Which occupied and virtual blocks of T1 and T2 matter: 8 electrons in 8 orbitals of Fe(CO)₂ with its C4–O5 bond stretched to 1.85 Å

Fe(CO)₂, bent to 120°, with its C4–O5 bond stretched from 1.15 to 1.85 Å. It lies in the xy plane. Bond lengths in Å: Fe–C4 1.84. We keep 8 electrons in 8 localized ROHF/def2-SVP orbitals of the triplet, and freeze the other 46. Filled in the mean field: 1 = σ(C4–O5), 2 = pz(O5), 3 = π(Fe–C4). Half filled: 4 = d(Fe), 5 = dz²(Fe). Empty: 6 = pz(C4), 7 = π*(Fe–C4), 8 = σ*(C4–O5).

H = Σ h_pq E_pq + ½ Σ (pq|rs)(E_pq E_rs − δ_qr E_ps), where E_pq = a_p†a_q + b_p†b_q, and a and b annihilate up and down electrons. Our bounds are for this finite model, defined by these rounded integrals, with h_pq = h_qp, (pq|rs) = (qp|rs) = (rs|pq) and all others zero. Repulsion integrals under 12 were replaced by their mean field. All energies are in millihartree.
h11 = −2966, h22 = −2633, h33 = −2682, h44 = −2972, h55 = −2922, h66 = −2634, h77 = −2816, h88 = −2644, h13 = 2, h14 = 83, h15 = −48, h18 = 30, h26 = −18, h34 = −15, h35 = −41, h37 = −200, h38 = 27, h45 = −6, h47 = 21, h48 = 32, h57 = −3, h58 = −15, h78 = −10
(11|11) = 547, (11|22) = 439, (11|33) = 317, (11|44) = 233, (11|55) = 228, (11|66) = 457, (11|77) = 342, (11|88) = 532, (22|22) = 704, (22|33) = 201, (22|44) = 152, (22|55) = 148, (22|66) = 309, (22|77) = 217, (22|88) = 586, (33|33) = 418, (33|44) = 463, (33|55) = 457, (33|66) = 375, (33|77) = 456, (33|88) = 266, (44|44) = 802, (44|55) = 758, (44|66) = 282, (44|77) = 574, (44|88) = 192, (55|55) = 862, (55|66) = 281, (55|77) = 566, (55|88) = 187, (66|66) = 571, (66|77) = 399, (66|88) = 404, (77|77) = 543, (77|88) = 291, (88|88) = 645
(12|12) = 20, (13|13) = 12, (16|16) = 25, (17|17) = 14, (18|18) = 170, (26|26) = 47, (28|28) = 28, (34|34) = 13, (35|35) = 13, (36|36) = 12, (37|37) = 166, (45|45) = 34, (47|47) = 15, (57|57) = 22, (67|67) = 14, (68|68) = 20
(11|14) = 17, (11|18) = 26, (11|34) = −16, (11|37) = −90, (11|47) = 15, (11|48) = −13, (22|14) = 25, (22|18) = −162, (22|26) = −114, (22|37) = −51, (22|38) = −13, (22|48) = −31, (22|58) = 14, (33|14) = −20, (33|18) = 78, (33|26) = 39, (33|37) = 39, (33|48) = 14, (44|14) = −56, (44|15) = 23, (44|18) = 47, (44|26) = 27, (44|34) = 23, (44|35) = 21, (44|37) = 227, (44|47) = −36, (44|48) = 32, (44|58) = −14, (55|14) = −53, (55|15) = 24, (55|18) = 47, (55|26) = 28, (55|34) = 22, (55|35) = 20, (55|37) = 225, (55|45) = 12, (55|47) = −33, (55|48) = 31, (55|58) = −16, (66|18) = 111, (66|26) = 56, (66|34) = −19, (66|37) = −98, (66|47) = 16, (77|14) = −30, (77|15) = 15, (77|18) = 83, (77|26) = 39, (77|37) = 84, (77|47) = −12, (77|48) = 18, (88|14) = 25, (88|18) = −99, (88|26) = −59, (88|34) = −13, (88|37) = −80, (88|38) = −12, (88|47) = 14, (88|48) = −28, (88|58) = 14
(12|28) = −17, (12|68) = 13, (14|37) = −26, (16|68) = 20, (18|26) = 73, (18|37) = −32, (18|48) = 17, (34|37) = 20, (35|57) = 16, (36|67) = −12, (37|47) = −24, (37|48) = 14

We want the energy E of the lowest triplet to within 1.5, using only some blocks of the three-index conditions. A block takes each factor from one class of the mean field's orbitals: occupied (o), {1,2,3}; singly occupied (s), {4,5}; virtual (v), {6,7,8}. The variational 2-RDM (two-electron reduced density matrix) lower bound, or bootstrap, is a semidefinite program. Its unknowns are the one- and two-body moments (expectation values), and it minimizes ⟨H⟩ under conditions that the true state meets. The moments that it finds, the minimizer, need not be those of any state. They can be taken real, and averaged over spin rotations and the changes of orbitals' signs that leave H unchanged. For an open shell, averaging over rotations makes the program smaller but the bound weaker. We start with the sum rules ⟨N⟩ = 8, ⟨E_pq N⟩ = 8⟨E_pq⟩ and ⟨S²⟩ = 2, and with ⟨O†O⟩ ≥ 0 for every O that removes two electrons (the P condition), adds two (Q) or moves one (G). At each step we try further conditions, shortlist them, and from that list keep the cheapest that meets the target, or else the cheapest that gains at least half as much as the best. A new block can be a matrix of its own, or share one with other blocks, which adds the entries between them. If it joins the last matrix that we kept, we count only the rise in cost.

For orbital 1, say, α1 = a1†a1, β1 = b1†b1, α1′ = 1 − α1, n1 = E11, m1 = 2 − n1, q1 = n1 − 1, S1 is its spin, and z1, s1 and d1 project on zero, single and double occupation. A configuration lists the number of electrons in each orbital. The upper bound comes from a trial state, here the lowest triplet eigenvector, at −13131.72. Its main configurations, with their weights rounded down, are 22211000 48.2%, 21211100 19.5%, 11211101 11.2%, 22011020 5.4%, 21011120 2.1%, 12211001 2.0%. Numbers are computed in floating point unless they are called proved. Proved bounds are rounded outwards. Unproved energies and gains can be off by 1 in their last digit, as we round them so that they add up. Working uses the printed numbers, an expectation value given without working uses the unrounded moments, and a 0 may be a small number rounded.

Step 1. P, Q and G give −13182.01, which leaves a gap of 50.29. We show a few of the moments, rounded, in units of 10⁻³. We mostly pick ones that differ a lot from the trial state's, or that a test below depends on.
moment | meaning | trial state | minimizer
z1 | σ(C4–O5) empty | 15 | 33
m1n8 | holes in σ(C4–O5) times electrons in σ*(C4–O5) | 219 | 318
S1·S4 | spin correlation of σ(C4–O5) and d(Fe) | −2 | −81
S2·S5 | spin correlation of pz(O5) and dz²(Fe) | 14 | 85
S3·S7 | spin correlation of π(Fe–C4) and π*(Fe–C4) | 6 | −39
E73 | an electron from π(Fe–C4) to π*(Fe–C4) | 18 | 0
E81 | an electron from σ(C4–O5) to σ*(C4–O5) | −380 | −369
Against the trial state, the minimizer changes the terms of H that move no electrons by +95.6. Among the others, it saves most on moving an electron from π(Fe–C4) to π*(Fe–C4) (−52.1), then an electron from σ(C4–O5) to σ*(C4–O5) (−20.8).

To find the numbered tests, we scan thousands of simple three-index inequalities at the minimizer, and pick a few that it breaks, favouring short ones with a large estimated gain.

Erdahl's T1 condition is ⟨O†O + OO†⟩ ≥ 0 for any sum O of products of three annihilators. The three-body terms cancel.
(1) This tests the amplitude for moving an electron from d(Fe) to dz²(Fe) with the T1 operators u = a1a4a8 and v = a1a5a8, writing (u,v) for ⟨u†v + vu†⟩.
(u,u) = ⟨α1α4α8 + α1′α4′α8′⟩ = ⟨¼ m1 + ¼ n8 − ¼ m1q4 − ¼ m1n8 + ¼ q4n8 + ⅓ S1·S4 + ⅓ S1·S8 + ⅓ S4·S8⟩ = ¼(253) + ¼(287) − ¼(5) − ¼(318) + ¼(−29) + ⅓(−81) + ⅓(−132) + ⅓(−16) ≈ −29.3, which is already impossible
(v,v) = ⟨α1α5α8 + α1′α5′α8′⟩ = ⟨¼ m1 + ¼ n8 − ¼ m1q5 − ¼ m1n8 + ¼ q5n8 + ⅓ S1·S5 + ⅓ S1·S8 + ⅓ S5·S8⟩ = ¼(253) + ¼(287) − ¼(8) − ¼(318) + ¼(−7) + ⅓(−36) + ⅓(−132) + ⅓(−4) ≈ −5.6, which is already impossible
(u,v) = ⟨−a5†a4α1′ + a5†a4α8⟩ = ⟨−⅙ E54m1 + ⅙ E54n8 − ⅙ E51E14 − ⅙ E84E58⟩ = −⅙(−6) + ⅙(1) − ⅙(−30) − ⅙(−47) = 14
For O = 2u − v, (O,O) = 4(−29.3) + (−5.6) − 4(14) ≈ −179, which is impossible. The trial state gives 17.4.

T2 is like T1, but for products of a creator followed by two annihilators.
(2) This tests the spins and occupations of σ(C4–O5), d(Fe) and σ*(C4–O5) with the T2 operators u = b1†a1a4 and v = b8†a4a8.
(u,u) = ⟨α1β1′α4 + α1′β1α4′⟩ = ⟨½ m1 − z1 + ⅔ S1·S4⟩ = ½(253) − 33 + ⅔(−81) = 39.5
(v,v) = ⟨α4α8β8′ + α4′α8′β8⟩ = ⟨½ n8 − d8 + ⅔ S4·S8⟩ = ½(287) − 37 + ⅔(−16) ≈ 96
(u,v) = ⟨a1†b8†b1a8⟩ = ⟨−⅔ S1·S8⟩ = −⅔(−132) = 88
For O = 4u − 3v, (O,O) = 16(39.5) + 9(96) − 24(88) = −616, which is impossible. The trial state gives 230.

A condition's cost is its number of Lagrange multipliers: one for an equation or inequality, and r(r + 1)/2 for each spin block with r rows, which makes 6304 for P, Q and G. Its least eigenvalue is that of its matrix at the current minimizer, in the moments' units, with a row for each distinct product of operators. Its gain is the rise in the bound when we add it and solve again.
condition | cost | least eigenvalue | gain
T1 on ooo | 37 | 433 | 0.00
T1 on oos | 192 | 242 | 0.00
T1 on oov | 423 | −14 | 0.52
T1 on oss | 84 | −4.4 | 0.02
T1 on osv | 837 | −41 | 2.66
T1 on ovv | 423 | −13 | 0.49
T1 on sss | 3 | 18 | 0.00
T1 on ssv | 84 | −11 | 0.11
T1 on svv | 192 | 250 | 0.00
T1 on vvv | 37 | 498 | 0.00
T2 on o†oo | 423 | 25 | 0.00
T2 on o†os | 837 | 14 | 0.00
T2 on o†ov | 1863 | −15 | 0.50
T2 on o†ss | 84 | −8.9 | 0.08
T2 on o†sv | 837 | 210 | 0.00
T2 on o†vv | 423 | 462 | 0.00
T2 on s†oo | 192 | 237 | 0.00
T2 on s†os | 378 | 2.3 | 0.00
T2 on s†ov | 837 | −39 | 0.75
T2 on s†ss | 39 | −4.5 | 0.10
T2 on s†sv | 378 | −0.29 | 0.00
T2 on s†vv | 192 | 296 | 0.00
T2 on v†oo | 423 | 455 | 0.00
T2 on v†os | 837 | 245 | 0.00
T2 on v†ov | 1863 | −37 | 0.73
T2 on v†ss | 84 | 3.0 | 0.00
T2 on v†sv | 837 | 18 | 0.00
T2 on v†vv | 423 | −2.2 | 0.00
We keep T1 on osv, and the gap falls to 47.63.

Step 2.
moment | meaning | trial state | minimizer
m1n7 | holes in σ(C4–O5) times electrons in π*(Fe–C4) | 52 | 166
n6n7 | electrons in pz(C4) times electrons in π*(Fe–C4) | 103 | 290
S2·S5 | spin correlation of pz(O5) and dz²(Fe) | 14 | 63
S5·S6 | spin correlation of dz²(Fe) and pz(C4) | −16 | −61
E73 | an electron from π(Fe–C4) to π*(Fe–C4) | 18 | 3

(3) This tests the spins and occupations of π(Fe–C4), pz(C4) and π*(Fe–C4) with the T2 operators u = E63a7, v = E67a3 and w = E67a7.
(u,u) = ⟨n7 + ½ m3n6 − ½ m3n7 − ½ n6n7 − 2 S3·S6⟩ = −30, which is already impossible
(v,v) = ⟨n7 + ½ m3n6 − ½ m3n7 − ½ n6n7 − 2 S6·S7⟩ = −30, which is already impossible
(w,w) = ⟨½ n6 + d7 − ½ n6n7⟩ = 237
(u,v) = ⟨−½ n7 − ¼ m3n6 + ¼ m3n7 + ¼ n6n7 + S3·S6 − S3·S7 + S6·S7⟩ = 76
(u,w) = ⟨½ E73n7 + ½ E63E76⟩ = 40
(v,w) = ⟨½ E73n7 − ½ E73n6 − ½ E63E76⟩ = −87
For O = 2u − 2v − w, (O,O) = 4(−30) + 4(−30) + 237 − 8(76) − 4(40) + 4(−87) = −1119, which is impossible. The trial state gives 430.

(4) This tests the spins and occupations of σ(C4–O5), π*(Fe–C4) and σ*(C4–O5) with the T1 operators u = a1a7b8 and v = b1a7a8.
(u,u) = ⟨α1α7β8 + α1′α7′β8′⟩ = ⟨½ m1 − ¼ m1n7 − ¼ m1n8 + ¼ n7n8 + ⅓ S1·S7 − ⅓ S1·S8 − ⅓ S7·S8⟩ = ½(251) − ¼(166) − ¼(315) + ¼(102) + ⅓(17) − ⅓(−135) − ⅓(−10) ≈ 85
(v,v) = ⟨β1α7α8 + β1′α7′α8′⟩ = ⟨½ m1 − ¼ m1n7 − ¼ m1n8 + ¼ n7n8 − ⅓ S1·S7 − ⅓ S1·S8 + ⅓ S7·S8⟩ = ½(251) − ¼(166) − ¼(315) + ¼(102) − ⅓(17) − ⅓(−135) + ⅓(−10) ≈ 67
(u,v) = ⟨−a1†b8†b1a8⟩ = ⟨⅔ S1·S8⟩ = ⅔(−135) = −90
For O = u + v, (O,O) = 85 + 67 + 2(−90) = −28, which is impossible. The trial state gives 8.2.

From here on we list a block on its own only if its least eigenvalue is negative, and among the six lowest for single blocks. We try only a few shared matrices: up to five that add a block to the last matrix that we kept and, from step 3, up to two that pair new blocks of the other type, T1 or T2. Where there are more to choose from, we compare their least eigenvalues, and favour low ones. We solve with 32 conditions, and list 11.
condition | cost | least eigenvalue | gain
T1 on oov | 423 | −14 | 0.58
T1 on oss | 84 | −11 | 0.10
T1 on ovv | 423 | −21 | 0.87
T1 on ssv | 84 | −10 | 0.10
T2 on o†ov | 1863 | −19 | 0.76
T2 on v†ov | 1863 | −38 | 0.70
T1 on osv and oos in one matrix | 948 | −24 | 0.71
T1 on osv and oov in one matrix | 1557 | −25 | 2.55
T1 on osv and oss in one matrix | 570 | −23 | 0.90
T1 on osv and ovv in one matrix | 1557 | −41 | 3.13
T1 on osv and ssv in one matrix | 570 | −35 | 1.74
We keep T1 on osv and ssv in one matrix, and the gap falls to 45.89.

Step 3.
moment | meaning | trial state | minimizer
m1m3 | holes in σ(C4–O5) times holes in π(Fe–C4) | 53 | 201
m1n7 | holes in σ(C4–O5) times electrons in π*(Fe–C4) | 52 | 150
m1n8 | holes in σ(C4–O5) times electrons in σ*(C4–O5) | 219 | 312
S3·S7 | spin correlation of π(Fe–C4) and π*(Fe–C4) | 6 | −34
E73 | an electron from π(Fe–C4) to π*(Fe–C4) | 18 | 14

(5) This tests the amplitude for moving two electrons from π(Fe–C4) and d(Fe) to π*(Fe–C4) and σ*(C4–O5) with the T2 operators u = b3†a1a8, v = b4†a1a8 and w = b7†a1a4.
(u,u) = ⟨α1β3′α8 + α1′β3α8′⟩ = ⟨½ m1 − ¼ m1m3 − ¼ m1n8 + ¼ m3n8 + ⅓ S1·S3 + ⅓ S1·S8 + ⅓ S3·S8⟩ = −17, which is already impossible
(v,v) = ⟨α1β4′α8 + α1′β4α8′⟩ = ⟨¼ m1 + ¼ n8 + ¼ m1q4 − ¼ m1n8 − ¼ q4n8 + ⅓ S1·S4 + ⅓ S1·S8 + ⅓ S4·S8⟩ = 8
(w,w) = ⟨α1α4β7′ + α1′α4′β7⟩ = ⟨½ − ¼ m1 + ½ q4 − ¼ n7 − ¼ m1q4 + ¼ m1n7 − ¼ q4n7 + ⅓ S1·S4 + ⅓ S1·S7 + ⅓ S4·S7⟩ = 399
(u,v) = ⟨b4†b3α1′ − b4†b3α8⟩ = ⟨⅓ E43m1 − ⅓ E43n8 − ⅙ E41E13 − ⅙ E83E48⟩ = −13
(u,w) = ⟨−a8†b7†b3a4⟩ = ⟨−⅓ E73E84 − ⅙ E83E74⟩ = 46
(v,w) = ⟨−a8†b7†b4a4⟩ = ⟨−½ E74E84⟩ = 10
For O = 8u + 3v − w, (O,O) = 64(−17) + 9(8) + 399 + 48(−13) − 16(46) − 6(10) = −2037, which is impossible. The trial state gives 572.

(6) This tests the amplitude for moving two electrons from π(Fe–C4) and d(Fe) to π*(Fe–C4) and σ*(C4–O5) with the T1 operators u = a1b7a8 and v = a1b3a4.
(u,u) = ⟨α1β7α8 + α1′β7′α8′⟩ = ⟨½ m1 − ¼ m1n7 − ¼ m1n8 + ¼ n7n8 − ⅓ S1·S7 + ⅓ S1·S8 − ⅓ S7·S8⟩ = ½(248) − ¼(150) − ¼(312) + ¼(87) − ⅓(13) + ⅓(−132) − ⅓(−6) ≈ −16.1, which is already impossible
(v,v) = ⟨α1β3α4 + α1′β3′α4′⟩ = ⟨½ − ¼ m1 − ¼ m3 + ½ q4 + ¼ m1m3 − ¼ m1q4 − ¼ m3q4 − ⅓ S1·S3 + ⅓ S1·S4 − ⅓ S3·S4⟩ = 500 − ¼(248) − ¼(350) + ½(−4) + ¼(201) − ¼(13) − ¼(16) − ⅓(5) + ⅓(−30) − ⅓(−4) ≈ 381
(u,v) = ⟨a8†b7†b3a4⟩ = ⟨⅓ E73E84 + ⅙ E83E74⟩ = ⅓(−200) + ⅙(126) ≈ −46
For O = 7u + v, (O,O) = 49(−16.1) + 381 + 14(−46) ≈ −1052, which is impossible. The trial state gives 481.

We solve with 33 conditions, and list 13.
condition | cost | least eigenvalue | gain
T1 on oov | 423 | −14 | 0.41
T1 on oss | 84 | −17 | 0.20
T1 on ovv | 423 | −21 | 0.95
T2 on o†ov | 1863 | −18 | 0.71
T2 on v†ov | 1863 | −28 | 0.36
T2 on v†ss | 84 | −5.0 | 0.02
T1 on osv, ssv and oos in one matrix | 1182 | −28 | 1.58
T1 on osv, ssv and oov in one matrix | 1908 | −23 | 2.07
T1 on osv, ssv and oss in one matrix | 723 | −33 | 2.03
T1 on osv, ssv and ovv in one matrix | 1908 | −38 | 4.27
T1 on osv, ssv and svv in one matrix | 1182 | −22 | 1.02
T2 on v†ov and v†vv in one matrix | 3987 | −45 | 1.15
T2 on o†vv and v†ov in one matrix | 3987 | −38 | 0.71
We keep T1 on osv, ssv and ovv in one matrix, and the gap falls to 41.62.

Step 4.
moment | meaning | trial state | minimizer
m3 | holes in π(Fe–C4) | 256 | 352
S3·S7 | spin correlation of π(Fe–C4) and π*(Fe–C4) | 6 | −31
E73 | an electron from π(Fe–C4) to π*(Fe–C4) | 18 | 5
E43q5 | an electron from π(Fe–C4) to d(Fe), times excess electrons in dz²(Fe) | 0 | −30
E74q5 | an electron from d(Fe) to π*(Fe–C4), times excess electrons in dz²(Fe) | 0 | 18
Against the trial state, the minimizer changes the terms of H that move no electrons by +78.3. Among the others, it saves most on moving an electron from π(Fe–C4) to π*(Fe–C4) (−42.3), then an electron from σ(C4–O5) to σ*(C4–O5) (−17.5).

(7) This tests the amplitude for moving an electron from d(Fe) to π*(Fe–C4) with the T2 operators u = E45a5, v = E75a5 and w = E35a5.
(u,u) = ⟨½ − ½ s5 − ½ q4q5⟩ = 500 − ½(976) − ½(7) = 8.5
(v,v) = ⟨½ + ½ q5 − ½ s5 − ½ q5n7⟩ = 500 + ½(−18) − ½(976) − ½(7) = −0.5, which is already impossible
(w,w) = ⟨½ − ½ q5 − ½ s5 + ½ m3q5⟩ = 500 − ½(−18) − ½(976) + ½(22) = 32
(u,v) = ⟨−½ E74q5⟩ = −½(18) = −9
(u,w) = ⟨−½ E43q5⟩ = −½(−30) = 15
(v,w) = ⟨−½ E73q5⟩ = −½(−19) = 9.5
For O = 2u + 2v − w, (O,O) = 4(8.5) + 4(−0.5) + 32 + 8(−9) − 4(15) − 4(9.5) = −106, which is impossible. The trial state gives 5.3.

We solve with 32 conditions, and list 13.
condition | cost | least eigenvalue | gain
T1 on oov | 423 | −5.3 | 0.06
T1 on oss | 84 | −9.3 | 0.11
T2 on o†ov | 1863 | −8.3 | 0.08
T2 on s†sv | 378 | −2.3 | 0.01
T2 on v†ov | 1863 | −1.3 | 0.00
T2 on v†ss | 84 | −3.6 | 0.01
T1 on osv, ssv, ovv and oos in one matrix | 1722 | −28 | 2.46
T1 on osv, ssv, ovv and oov in one matrix | 2718 | −26 | 3.97
T1 on osv, ssv, ovv and oss in one matrix | 1074 | −27 | 2.02
T1 on osv, ssv, ovv and svv in one matrix | 1722 | −20 | 1.37
T1 on osv, ssv, ovv and vvv in one matrix | 667 | −22 | 2.01
T2 on o†ov and v†os in one matrix | 5130 | −16 | 0.23
T2 on o†ov and v†ov in one matrix | 7371 | −15 | 0.57
We keep T1 on osv, ssv, ovv and vvv in one matrix, and the gap falls to 39.61.

Step 5.
moment | meaning | trial state | minimizer
s4 | d(Fe) singly occupied | 975 | 910
m3q5 | holes in π(Fe–C4) times excess electrons in dz²(Fe) | 0 | 18
S3·S7 | spin correlation of π(Fe–C4) and π*(Fe–C4) | 6 | −30
E73 | an electron from π(Fe–C4) to π*(Fe–C4) | 18 | −1
E43q5 | an electron from π(Fe–C4) to d(Fe), times excess electrons in dz²(Fe) | 0 | −30

(8) This tests the amplitude for moving an electron from π(Fe–C4) to d(Fe) with the T1 operators u = a3a5b5 and v = a4a5b5.
(u,u) = ⟨α3α5β5 + α3′α5′β5′⟩ = ⟨½ + ½ q5 − ½ s5 − ½ m3q5⟩ = 500 + ½(−18) − ½(976) − ½(18) = −6, which is already impossible
(v,v) = ⟨α4α5β5 + α4′α5′β5′⟩ = ⟨½ − ½ s5 + ½ q4q5⟩ = 500 − ½(976) + ½(5) = 14.5
(u,v) = ⟨−a4†a3 + a4†a3α5 + a4†a3β5⟩ = ⟨½ E43q5⟩ = ½(−30) = −15
For O = 2u + v, (O,O) = 4(−6) + 14.5 + 4(−15) = −69.5, which is impossible. The trial state gives 2.3.

We solve with 31 conditions, and list 13.
condition | cost | least eigenvalue | gain
T1 on oov | 423 | −5.8 | 0.10
T1 on oss | 84 | −7.6 | 0.06
T2 on o†ov | 1863 | −5.9 | 0.03
T2 on o†ss | 84 | −0.22 | 0.00
T2 on s†sv | 378 | −0.47 | 0.00
T2 on v†ss | 84 | −1.5 | 0.00
T1 on osv, ssv, ovv, vvv and oos in one matrix | 1872 | −26 | 2.09
T1 on osv, ssv, ovv, vvv and oov in one matrix | 2943 | −28 | 4.76
T1 on osv, ssv, ovv, vvv and oss in one matrix | 1173 | −27 | 1.92
T1 on osv, ssv, ovv, vvv and sss in one matrix | 169 | −15 | 0.48
T1 on osv, ssv, ovv, vvv and svv in one matrix | 1872 | −19 | 1.68
T2 on o†ov and v†ov in one matrix | 7371 | −14 | 0.40
T2 on o†ov and v†os in one matrix | 5130 | −13 | 0.16
We keep T1 on osv, ssv, ovv, vvv and oov in one matrix, and the gap falls to 34.85.

Step 6.
moment | meaning | trial state | minimizer
n8 | electrons in σ*(C4–O5) | 202 | 286
S3·S7 | spin correlation of π(Fe–C4) and π*(Fe–C4) | 6 | −27
E81 | an electron from σ(C4–O5) to σ*(C4–O5) | −380 | −371
E73q5 | an electron from π(Fe–C4) to π*(Fe–C4), times excess electrons in dz²(Fe) | −1 | −15
E74q5 | an electron from d(Fe) to π*(Fe–C4), times excess electrons in dz²(Fe) | 0 | 15

(9) This tests the amplitude for moving an electron from π(Fe–C4) to π*(Fe–C4) with the T2 operators u = b7†a5b5, v = b3†a5b5 and w = b4†a5b5.
(u,u) = ⟨α5β5β7′ + α5′β5′β7⟩ = ⟨½ + ½ q5 − ½ s5 − ½ q5n7⟩ = 500 + ½(−16) − ½(979) − ½(5) = 0
(v,v) = ⟨β3′α5β5 + β3α5′β5′⟩ = ⟨½ − ½ q5 − ½ s5 + ½ m3q5⟩ = 500 − ½(−16) − ½(979) + ½(17) = 27
(w,w) = ⟨β4′α5β5 + β4α5′β5′⟩ = ⟨½ − ½ s5 − ½ q4q5⟩ = 500 − ½(979) − ½(5) = 8
(u,v) = ⟨b7†b3 − b7†b3α5 − b7†b3β5⟩ = ⟨−½ E73q5⟩ = −½(−15) = 7.5
(u,w) = ⟨b7†b4 − b7†b4α5 − b7†b4β5⟩ = ⟨−½ E74q5⟩ = −½(15) = −7.5
(v,w) = ⟨b4†b3 − b4†b3α5 − b4†b3β5⟩ = ⟨−½ E43q5⟩ = −½(−20) = 10
For O = 2u − v + w, (O,O) = 4(0) + 27 + 8 − 4(7.5) + 4(−7.5) − 2(10) = −45, which is impossible. The trial state gives 2.7.

We solve with 30 conditions, and list 11.
condition | cost | least eigenvalue | gain
T1 on oss | 84 | −10 | 0.14
T2 on o†ss | 84 | −0.65 | 0.00
T2 on s†sv | 378 | −0.72 | 0.00
T2 on v†ss | 84 | −0.68 | 0.00
T1 on osv, ssv, ovv, vvv, oov and ooo in one matrix | 957 | −12 | 0.87
T1 on osv, ssv, ovv, vvv, oov and oos in one matrix | 2412 | −29 | 3.40
T1 on osv, ssv, ovv, vvv, oov and oss in one matrix | 1524 | −27 | 1.89
T1 on osv, ssv, ovv, vvv, oov and sss in one matrix | 223 | −10 | 0.38
T1 on osv, ssv, ovv, vvv, oov and svv in one matrix | 2412 | −26 | 2.73
T2 on s†os and s†sv in one matrix | 1476 | −14 | 0.29
T2 on s†sv and s†vv in one matrix | 1074 | −8.9 | 0.12
We keep T1 on osv, ssv, ovv, vvv, oov and oss in one matrix, and the gap falls to 32.96.

Step 7.
moment | meaning | trial state | minimizer
n8 | electrons in σ*(C4–O5) | 202 | 283
m3n7 | holes in π(Fe–C4) times electrons in π*(Fe–C4) | 441 | 502
S3·S7 | spin correlation of π(Fe–C4) and π*(Fe–C4) | 6 | −21
E81 | an electron from σ(C4–O5) to σ*(C4–O5) | −380 | −374
E43E74 | electrons from π(Fe–C4) to d(Fe) and from d(Fe) to π*(Fe–C4) | −144 | −239
Against the trial state, the minimizer changes the terms of H that move no electrons by +57.1. Among the others, it saves most on moving an electron from π(Fe–C4) to π*(Fe–C4) (−28.6), then an electron from σ(C4–O5) to σ*(C4–O5) (−10.8), then a pair from σ(C4–O5) to σ*(C4–O5) (−8.6).

(10) This tests the amplitude for moving an electron from π(Fe–C4) to π*(Fe–C4) with the T1 operators u = a3b4a7, v = a3b3a4 and w = a4a7b7.
(u,u) = ⟨α3β4α7 + α3′β4′α7′⟩ = ⟨¼ m3 + ¼ n7 − ¼ m3q4 − ¼ m3n7 + ¼ q4n7 − ⅓ S3·S4 + ⅓ S3·S7 − ⅓ S4·S7⟩ = 8
(v,v) = ⟨α3β3α4 + α3′β3′α4′⟩ = ⟨½ − ½ m3 + ½ q4 + z3 − ½ m3q4⟩ = 450
(w,w) = ⟨α4α7β7 + α4′α7′β7′⟩ = ⟨½ − ½ q4 − ½ n7 + d7 + ½ q4n7⟩ = 446
(u,v) = ⟨a7†b4†b3a4⟩ = ⟨⅙ E73 + ⅙ E73q4 + ⅓ E43E74⟩ = −82
(u,w) = ⟨−a4†b7†b4a3⟩ = ⟨−⅙ E73 − ⅙ E73q4 − ⅓ E43E74⟩ = 82
(v,w) = ⟨a7†b7†b3a3⟩ = ⟨½ E73²⟩ = −277
For O = 10u + v − w, (O,O) = 100(8) + 450 + 446 + 20(−82) − 20(82) − 2(−277) = −1030, which is impossible. The trial state gives 788.

We solve with 28 conditions, and list 6.
condition | cost | least eigenvalue | gain
T1 on osv, ssv, ovv, vvv, oov, oss and ooo in one matrix | 1056 | −10 | 0.87
T1 on osv, ssv, ovv, vvv, oov, oss and oos in one matrix | 2646 | −29 | 3.59
T1 on osv, ssv, ovv, vvv, oov, oss and sss in one matrix | 247 | −17 | 0.87
T1 on osv, ssv, ovv, vvv, oov, oss and svv in one matrix | 2646 | −28 | 3.17
T2 on s†ov and s†vv in one matrix | 1785 | −14 | 0.21
T2 on s†oo and s†ov in one matrix | 1785 | −14 | 0.19
We keep T1 on osv, ssv, ovv, vvv, oov, oss and oos in one matrix, and the gap falls to 29.37.

We stop here, at our limit of seven steps.

T2′ extends T2 by letting each of its two squares add its own single annihilators, on any of the same orbitals, to O.
These seven additions cost 11095, and fall short of the target. For comparison, P, Q and G would leave 26.32 with all of T1 at a cost of 15792, or 8.37 with all of T2′ at a cost of 164856.

For the member of the multiplet with Sz = S, which S₊ annihilates, instead of the average over rotations, P, Q and G alone would cost 18200 and leave an energy gap of 32.27.

For the conditions that we kept, the Lagrange multipliers write H as a constant plus terms with nonnegative expectation values (a sum-of-squares certificate, too long to print). Rounding them and the trial state, checking in exact arithmetic and rounding the result outwards proves −13161.10 ≤ E ≤ −13131.72.
Evaluating the certificate in the trial state shows where the remaining gap is, rounded so as to add up: 1.15 in P, 2.56 in Q, 17.44 in G and 8.22 in T1 on osv, ssv, ovv, vvv, oov, oss and oos in one matrix.